Quantum Max Cut on a 3-regular graph with 12 vertices and 18 edges, with weights

On 12 qubits, hᵢⱼ = (1 − SWAPᵢⱼ)/2 projects on a singlet. Bound the top eigenvalue λ of Σ w hᵢⱼ over the 18 edges:
w = 2 on 1–7, 2–3, 3–4, 4–5, 6–7, 7–8, 11–12
w = 1 on 1–2, 1–3, 2–11, 4–6, 5–6, 5–12, 8–9, 8–10, 9–10, 9–12, 10–11

Bounds are rounded outwards (lower ones down, upper ones up). Percentages come from the printed bounds, and the share of λ that the matching achieves is rounded down.

Any state's score bounds λ from below. A maximum cut, {1,2,4,6,8,10,12} | {3,5,7,9,11}, misses 1–2, 4–6, 8–10, and scores 22/2 as a product state. Singlets on the matching 2–3, 4–5, 6–7, 8–9, 11–12 leave 1/4 on the other edges, and score 9 + 16/4 = 13.

From above, a star of d edges has Σh ≤ (d+1)/2, so the positive parts of 2⟨h⟩ − 1 form a fractional matching. Its dual, yᵢ + yⱼ ≥ w with y = 2 on {7}, 3/2 on {12}, 1 on {2,3,4,5} and 1/2 on {8,9,10,11} (0 elsewhere), gives λ ≤ (25 + 9.5)/2 = 17.25.

Squares of Hermitian operators are nonnegative, and expand by h² = h and {hᵢⱼ, hᵢₖ} = (hᵢⱼ + hᵢₖ − hⱼₖ)/2. Images are under (1 6)(2 5)(3 4)(9 10)(11 12).
  (3 − 2(h₂,₃ + h₃,₄))² = 9 − 6(h₂,₃ + h₃,₄) − 2h₂,₄, weight 1, 2 images
  (2 − (h₁,₇ + h₆,₇ + h₇,₈))² = 4 − 2(h₁,₇ + h₆,₇ + h₇,₈) − 0.5(h₁,₆ + h₁,₈ + h₆,₈), weight 6
  (2 − (h₂,₁₁ + h₁₀,₁₁ + h₁₁,₁₂))² = 4 − 2(h₂,₁₁ + h₁₀,₁₁ + h₁₁,₁₂) − 0.5(h₂,₁₀ + h₂,₁₂ + h₁₀,₁₂), weight 3, 2 images
  (3 − 2(h₁,₂ + h₁,₃ + h₂,₃))² = 9 − 6(h₁,₂ + h₁,₃ + h₂,₃), weight 1, 2 images
  (3 − 2(h₈,₉ + h₈,₁₀ + h₉,₁₀))² = 9 − 6(h₈,₉ + h₈,₁₀ + h₉,₁₀), weight 1
The weighted sum is ≥ 0, with constant 2×9 + 6×4 + 2×3×4 + 2×9 + 9 = 93. Dropping non-edges, each coefficient of −h should reach 6w:
  1–2, 5–6: 6
  1–3, 4–6: 6
  1–7, 6–7: 6×2 = 12
  2–3, 4–5: 2×6 = 12
  2–11, 5–12: 3×2 = 6
  3–4: 2×6 = 12
  7–8: 6×2 = 12
  8–9, 8–10: 6
  9–10: 6
  9–12, 10–11: 3×2 = 6
  11–12: 2×3×2 = 12
So λ ≤ 93/6 = 15.5.

Diagonalization certifies 14.7727 ≤ λ ≤ 14.7728. Measured from the lower end, the stars are 17% off and these squares 4.9%. At level k of a hierarchy, a semidefinite program finds the best sum of squares of degree-k polynomials in Paulis or swaps:
  Pauli level 1 (36 moments): λ ≤ 21.0647, 43% off
  swap level 1 (796 moments, 0.3 s): λ ≤ 15.0530, 1.9% off
  Pauli level 2 (796 moments, 0.6 s): λ ≤ 14.9035, 0.89% off

Uncertified ⟨h⟩ at swap level 1 (in brackets, the top eigenstate), for one edge of each symmetry class: 0.45 (0.27) on 1–2, 0.26 (0.25) on 1–3, 0.66 (0.67) on 1–7, 0.75 (0.87) on 2–3, 0.56 (0.45) on 2–11, 0.68 (0.56) on 3–4, 0.66 (0.66) on 7–8, 0.40 (0.27) on 8–9, 0.67 (0.86) on 9–10, 0.63 (0.60) on 9–12, 0.73 (0.81) on 11–12. The relaxation puts 17.543 on the 55 pairs within {1…7,9,10,11,12}, where a total spin ≥ 1/2 allows (11 − 1)(11 + 3)/8 = 17.5. That constraint alone gives 15.0515, closing 1% of the gap.

Total spin 6 scores 0. For each lower total spin S, the top eigenvalue, and its bound from swap level 1 with ⟨hS²⟩ = S(S+1)⟨h⟩ imposed:
  S = 5, irrep [11,1], dimension 12 − 1 = 11: 4.358; bound 4.384
  S = 4, irrep [10,2], dimension 66 − 12 = 54: 8.321; bound 8.503
  S = 3, irrep [9,3], dimension 220 − 66 = 154: 11.549; bound 11.822
  S = 2, irrep [8,4], dimension 495 − 220 = 275: 13.444; bound 13.793
  S = 1, irrep [7,5], dimension 792 − 495 = 297: 14.773; bound 14.946
  S = 0, irrep [6,6], dimension 924 − 792 = 132: 14.609; bound 14.936
Only S = 0 and 1 have bounds reaching λ.

By the printed squares alone, the matching achieves 13/15.5 ≥ 83.8% of λ.